Casimir inequalities for a spin-1 Heisenberg strip with three sites, one square and one pentagon per cell

Each cell n ∈ ℤ has spins aₙ, bₙ and cₙ of length 1 (ħ = 1), and

H = Σₙ [aₙ·bₙ + aₙ·bₙ₊₁ + bₙ·aₙ₊₁ + bₙ·cₙ₊₁ + cₙ·aₙ₊₂].

Bound the ground-state energy per cell, e, in exact rationals by adding angular momenta.

Bounds are rounded outwards (lower ones down, upper ones up), but a fraction's decimal after ≈ is rounded to the nearest. The gap and percentages come from the printed bounds, and the one after “at most” is rounded up.

Averaged over n, let x = ⟨aₙ·bₙ⟩, y = ⟨aₙ·bₙ₊₁⟩, z = ⟨bₙ·aₙ₊₁⟩ and u = ⟨bₙ·cₙ₊₁ + cₙ·aₙ₊₂⟩/2, so that e = x + y + z + 2u. A block here is two groups of spins, with one coupling inside each and one between them. The pairs in a group of total length A add up to [A(A + 1) − Σs(s + 1)]/2, and groups of lengths A ≥ B have a scalar product in [−B(A + 1), AB]. A block's lowest level, averaged over its images under the lattice's symmetries, is a linear inequality on the means, and a linear program combines these.

Single bonds give x ≥ −2, y ≥ −2, z ≥ −2 and u ≥ −2, so e ≥ −2 − 2 − 2 − 4 = −10.

Blocks of three spins:
- b₁·(a₁ + c₂) ≥ −1×(2 + 1), so x + u ≥ −3 (the last optimum had −4).
- b₂·(a₁ + a₃) ≥ −1×(2 + 1), so y + z ≥ −3 (was −4).
- b₂·(a₁ + c₃) ≥ −1×(2 + 1), so y + u ≥ −3 (was −4).
- b₁·(a₂ + c₂) ≥ −1×(2 + 1), so z + u ≥ −3 (was −4).
Then e = (x + u) + (1/2)(y + z) + (1/2)(y + u) + (1/2)(z + u) ≥ −3 − 3/2 − 3/2 − 3/2 = −15/2 = −7.5. An optimal point is x = −3/2, y = −3/2, z = −3/2, u = −3/2.

Blocks of up to four spins:
- b₂·(a₁ + a₂ + c₃) ≥ −1×(3 + 1), so x + y + u ≥ −4 (was −9/2).
- b₁·(a₁ + a₂ + c₂) ≥ −1×(3 + 1), so x + z + u ≥ −4 (was −9/2).
- b₂·(a₁ + a₃ + c₃) ≥ −1×(3 + 1), so y + z + u ≥ −4 (was −9/2).
- c₂·(b₁ + a₄) ≥ −1×(2 + 1), so u ≥ −3/2.
Then e = (1/2)(x + y + u) + (1/2)(x + z + u) + (1/2)(y + z + u) + (1/2)u ≥ −2 − 2 − 2 − 3/4 = −27/4 = −6.75. An optimal point is x = −5/4, y = −5/4, z = −5/4, u = −3/2.

Blocks of five spins:
- b₂·(a₁ + a₂ + a₃ + c₃) ≥ −1×(4 + 1), so x + y + z + u ≥ −5 (was −21/4).
Then e = (x + y + z + u) + u ≥ −5 − 3/2 = −13/2 = −6.5. An optimal point is x = −1, y = −3/2, z = −1, u = −3/2. Such blocks of six gain nothing in x, y, z and u alone.

Bring in the uncoupled p = ⟨aₙ·aₙ₊₁ + bₙ·bₙ₊₁⟩/2, q = ⟨bₙ·aₙ₊₂⟩, r = ⟨aₙ·aₙ₊₂ + bₙ·bₙ₊₂⟩/2 and t = ⟨bₙ·aₙ₊₃⟩, which must cancel in the end:
- With a₁ + a₂ + a₃ of length 0, 1, 2 or 3, 3 b₂·(a₁ + a₂ + a₃) + a₁·a₂ + a₁·a₃ + a₂·a₃ is at least 0 − 3 = −3, −6 − 2 = −8, −9 + 0 = −9 or −12 + 3 = −9, so 3x + 3y + 3z + 2p + r ≥ −9.
- With b₁ + a₂ + b₂ + a₃ of length 0, 1, 2, 3 or 4, −2 a₄·(b₁ + a₂ + b₂ + a₃) + b₁·a₂ + b₁·b₂ + b₁·a₃ + a₂·b₂ + a₂·a₃ + b₂·a₃ is at least −4, −5, −5, −4 or −2, so x + 2z − q − 2r − 2t ≥ −5.
- With a₂ + b₃ of length 0, 1 or 2, (b₁ + a₄)·(a₂ + b₃) + 3 a₂·b₃ is at least 0 − 6 = −6, −3 − 3 = −6 or −6 + 3 = −3, so 3y + 2z + 2r ≥ −6.
- With b₁ + a₄ of length 0, 1 or 2, 2 c₂·(b₁ + a₄) + b₁·a₄ is at least 0 − 2 = −2, −4 − 1 = −5 or −6 + 1 = −5, so 4u + t ≥ −5.
- With b₂ + a₄ of length 0, 1 or 2, −2 b₁·(b₂ + a₄) + b₂·a₄ is at least 0 − 2 = −2, −2 − 1 = −3 or −4 + 1 = −3, so −2p + q − 2t ≥ −3.
- With a₁ + a₃ of length 0, 1 or 2, −2 a₂·(a₁ + a₃) + a₁·a₃ is at least 0 − 2 = −2, −2 − 1 = −3 or −4 + 1 = −3, so −4p + r ≥ −3.
Then e = (15/34)(x + y + z + u) + (11/102)(3x + 3y + 3z + 2p + r) + (5/34)(x + y + u) + (3/34)(x + 2z − q − 2r − 2t) + (1/34)(3y + 2z + 2r) + (6/17)(4u + t) + (3/34)(−2p + q − 2t) + (1/102)(−4p + r) ≥ −75/34 − 33/34 − 10/17 − 15/34 − 3/17 − 30/17 − 9/34 − 1/34 = −219/34 ≈ −6.4412. An optimal point is x = −39/34, y = −24/17, z = −1, u = −49/34, p = 53/68, q = 3/34, r = 2/17, t = 13/17.

All two-group blocks of up to six among nine consecutive spins (ordered a₁, b₁, c₁, a₂, …), with 16 unknowns, give e ≥ −5.9604 from 13 inequalities, a separate certificate that is not printed. The uncoupled p, q, r and t were picked with hindsight, by trying subsets of the means in this program's certificate.

From above, take products of blocks in which two groups at full length are coupled to their least total spin. The projection theorem gives the moments, and a bond between blocks has their product. Periods of 1, 2 and 3 cells were searched.
- Single spins, repeated every cell: point a₁, c₁ up and b₁ down. Then x = −1, y = −1, z = −1 and u = (−1 + 1)/2 = 0, so e ≤ −3.
- Pairs: nothing lower was found.
- Up to five spins, repeated every two cells: couple a₁ + a₂ + c₂ (spin 3) with b₁ + b₂ (spin 2) to total spin 1, pointing up, so that, for example, ⟨a₁·b₁⟩ = −4/3, ⟨aᶻ₁⟩ = 2/3 and ⟨bᶻ₁⟩ = −1/2; point c₁ down. Then x = −4/3, y = (−4/3 − 1/3)/2 = −5/6, z = (−4/3 − 1/3)/2 = −5/6 and u = (−4/3 + 1/2 − 2/3 + 4/9)/4 = −19/72, so e ≤ −127/36 ≈ −3.5278.

Numerically, locally translation-invariant density matrices on 7 spins certify e ≥ −6.339 (0.4 s for the best cluster tried), and a matrix-product state of bond dimension 32 certifies e ≤ −5.209 (2 s). The gap between the rational bounds −5.9604 (from all two-group blocks) and −127/36 is 2.43, about 47% of |e| ≈ 5.209. By the numerical bounds, the rational lower bound's own error is at most 31% of that gap.

The matrix-product state has x = −1.2044, y = −0.9018, z = −0.7620, u = −1.1708, p = 0.6692, q = 0.0029, r = 0.1116 and t = 0.5279 (uncertified). Its excess over −219/34, which includes its own error, is the sum of each inequality's slack times its multiplier:

inequality | slack | multiplier | product
x + y + z + u ≥ −5 | 0.9610 | 15/34 | 0.4240
3x + 3y + 3z + 2p + r ≥ −9 | 1.8454 | 11/102 | 0.1990
x + y + u ≥ −4 | 0.7230 | 5/34 | 0.1063
x + 2z − q − 2r − 2t ≥ −5 | 0.9897 | 3/34 | 0.0873
3y + 2z + 2r ≥ −6 | 1.9938 | 1/34 | 0.0586
4u + t ≥ −5 | 0.8447 | 6/17 | 0.2981
−2p + q − 2t ≥ −3 | 0.6087 | 3/34 | 0.0537
−4p + r ≥ −3 | 0.4348 | 1/102 | 0.0043

These products, from the rounded means, add up to 1.2313.

With coupling J on the u bonds, e = x + y + z + 2Ju. Keep to coupled pairs. Other blocks then matter too:
- b₂·(a₁ + a₂ + a₃) ≥ −1×(3 + 1), so x + y + z ≥ −4.

J | optimal x, y, z, u | e ≥
0 to 1/2 | −1, −2, −1, −1 | −4 − 2J
1/2 to 4 | −1, −3/2, −1, −3/2 | −7/2 − 3J